Completing the square for an exponential well

(a) A particle in three dimensions has H = −∇² + V with V = −20e^(−r) (ħ²/2m = 1). E₀ is its lowest energy. Bound E₀ from below by factorizing H, and from above by a trial state.
(b) As in (a), with V = −36e^(−r).

Bounds are rounded outwards (lower ones down, upper ones up). Gaps, and the percentages by which bounds miss, come from the rounded numbers as printed.

(a) The ground state has no node, so work among s states. On u = rψ, with u(0) = 0, H acts as −u″ + Vu. Put z = 1 − e^(−r) ∈ (0, 1), so that z′ = 1 − z and V = 20z − 20.

For real W(r), integrating ‖u′ + Wu‖² by parts gives H = A†A + U, with A = d/dr + W and U = V + W′ − W² (it is enough to treat u that vanish near r = 0). As A†A ≥ 0, E₀ ≥ inf U, and a number lies under U if the difference can be written with no negative term.

With W = a/z, U = −(a² + a)/z² + a/z − 20 + 20z, and inf U is largest near a = −0.368. For W = −1/(2z),
  W′ = 1/(2z²) − 1/(2z) and W² = 1/(4z²)
  U = 1/(4z²) − 1/(2z) − 20 + 20z
  z²(U + 105/8) = 1/4 − z/2 − 55z²/8 + 20z³ = (z − 1/4)²(2 + 20z) + (9/8)(z − 1/3)² ≥ 0
so E₀ ≥ −105/8 = −13.125.

With W = a/z + bz, U = −(a² + a)/z² + a/z − 2ab + b − 20 + (20 − b)z − b²z², and inf U is largest near a = −0.702 and b = 3.49. For W = 7z/2 − 3/(4z),
  W′ = 3/(4z²) − 3/(4z) + 7/2 − 7z/2 and W² = 9/(16z²) − 21/4 + 49z²/4
  U = 3/(16z²) − 3/(4z) − 45/4 + 33z/2 − 49z²/4
  z²(U + 8) = 3/16 − 3z/4 − 13z²/4 + 33z³/2 − 49z⁴/4 = (z − 1/4)²[(1 − z)(15/8 + 49z/4) + 335/448] + (9/112)(z − 13/24)² ≥ 0
so E₀ ≥ −8.

Upper bound. The mean energy of any trial state is at least E₀. The state u = z e^(−ar) has ⟨zⁿ⁺¹⟩/⟨zⁿ⟩ = (n + 3)/(2a + n + 3), and kinetic energy a(a + 1). So ⟨H⟩ = a(a + 1) − 20 + 60/(2a + 3), which has a minimum near a = 1.35, and a = 3/2 gives E₀ ≤ 15/4 − 20 + 10 = −25/4 = −6.25.

A more flexible state does better. Take u = (1 + 4z)φ with φ = z e^(−2r), so that u′/φ = 1/z + 5 − 16z. Averaging over the normalized φ², ⟨zⁿ⁺¹⟩/⟨zⁿ⟩ = (n + 3)/(n + 7), so ⟨1/z²⟩ = 15, ⟨1/z⟩ = 3, ⟨z⟩ = 3/7, ⟨z²⟩ = 3/14 and ⟨z³⟩ = 5/42. Then
  norm = ⟨1 + 8z + 16z²⟩ = 1 + 24/7 + 24/7 = 55/7
  kinetic = ⟨1/z² + 10/z − 7 − 160z + 256z²⟩ = 15 + 30 − 7 − 480/7 + 384/7 = 170/7
  potential = ⟨−20 − 140z − 160z² + 320z³⟩ = −20 − 60 − 240/7 + 800/21 = −1600/21
and E₀ ≤ (170/7 − 1600/21)/(55/7) = −218/33 < −6.606.

So −8.000 ≤ E₀ ≤ −6.606, a gap of 21% of the binding energy. Numerically (uncertified) E₀ ≈ −6.6241. On the same scale the lower bounds −13.125 and −8.000 miss it by 98% and 21%, and the upper bounds −6.250 and −6.606 by 5.6% and 0.27%. In the numerical state, and for the last W, ⟨A†A⟩ makes up 7% of E₀ + 8 and ⟨U + 8⟩ the other 93%.

(b) Put z = 1 − e^(−r) ∈ (0, 1), so that z′ = 1 − z and V = 36z − 36.

With W = a/z, U = −(a² + a)/z² + a/z − 36 + 36z, and inf U is largest near a = −0.389. For W = −1/(2z),
  W′ = 1/(2z²) − 1/(2z) and W² = 1/(4z²)
  U = 1/(4z²) − 1/(2z) − 36 + 36z
  z²(U + 26) = 1/4 − z/2 − 10z² + 36z³ = 36z(z − 1/4)² + 8(z − 11/64)² + 7/512 ≥ 0
so E₀ ≥ −26.

With W = a/z + bz, U = −(a² + a)/z² + a/z − 2ab + b − 36 + (36 − b)z − b²z², and inf U is largest near a = −0.697 and b = 4.88. For W = 14z/3 − 2/(3z),
  W′ = 2/(3z²) − 2/(3z) + 14/3 − 14z/3 and W² = 4/(9z²) − 56/9 + 196z²/9
  U = 2/(9z²) − 2/(3z) − 226/9 + 94z/3 − 196z²/9
  z²(U + 89/5) = 2/9 − 2z/3 − 329z²/45 + 94z³/3 − 196z⁴/9 = (z − 1/4)²(1 − z)(4/3 + 196z/9) + (529/180)(z − 5/23)² ≥ 0
so E₀ ≥ −89/5 = −17.8.

Upper bound. The state u = z e^(−ar) has ⟨zⁿ⁺¹⟩/⟨zⁿ⟩ = (n + 3)/(2a + n + 3), and kinetic energy a(a + 1). So ⟨H⟩ = a(a + 1) − 36 + 108/(2a + 3), which has a minimum near a = 1.87, and a = 2 gives E₀ ≤ 6 − 36 + 108/7 = −102/7 < −14.57.

A more flexible state does better. Take u = (1 + 7z)φ with φ = z e^(−3r), so that u′/φ = 1/z + 10 − 35z. Averaging over the normalized φ², ⟨zⁿ⁺¹⟩/⟨zⁿ⟩ = (n + 3)/(n + 9), so ⟨1/z²⟩ = 28, ⟨1/z⟩ = 4, ⟨z⟩ = 1/3, ⟨z²⟩ = 2/15 and ⟨z³⟩ = 2/33. Then
  norm = ⟨1 + 14z + 49z²⟩ = 1 + 14/3 + 98/15 = 61/5
  kinetic = ⟨1/z² + 20/z + 30 − 700z + 1225z²⟩ = 28 + 80 + 30 − 700/3 + 490/3 = 68
  potential = ⟨−36 − 468z − 1260z² + 1764z³⟩ = −36 − 156 − 168 + 1176/11 = −2784/11
and E₀ ≤ (68 − 2784/11)/(61/5) = −10180/671 < −15.17.

So −17.80 ≤ E₀ ≤ −15.17, a gap of 17% of the binding energy. Numerically (uncertified) E₀ ≈ −15.216. On the same scale the lower bounds −26.00 and −17.80 miss it by 71% and 17%, and the upper bounds −14.57 and −15.17 by 4.2% and 0.30%. In the numerical state, and for the last W, ⟨A†A⟩ makes up 15% of E₀ + 89/5 and ⟨U + 89/5⟩ the other 85%.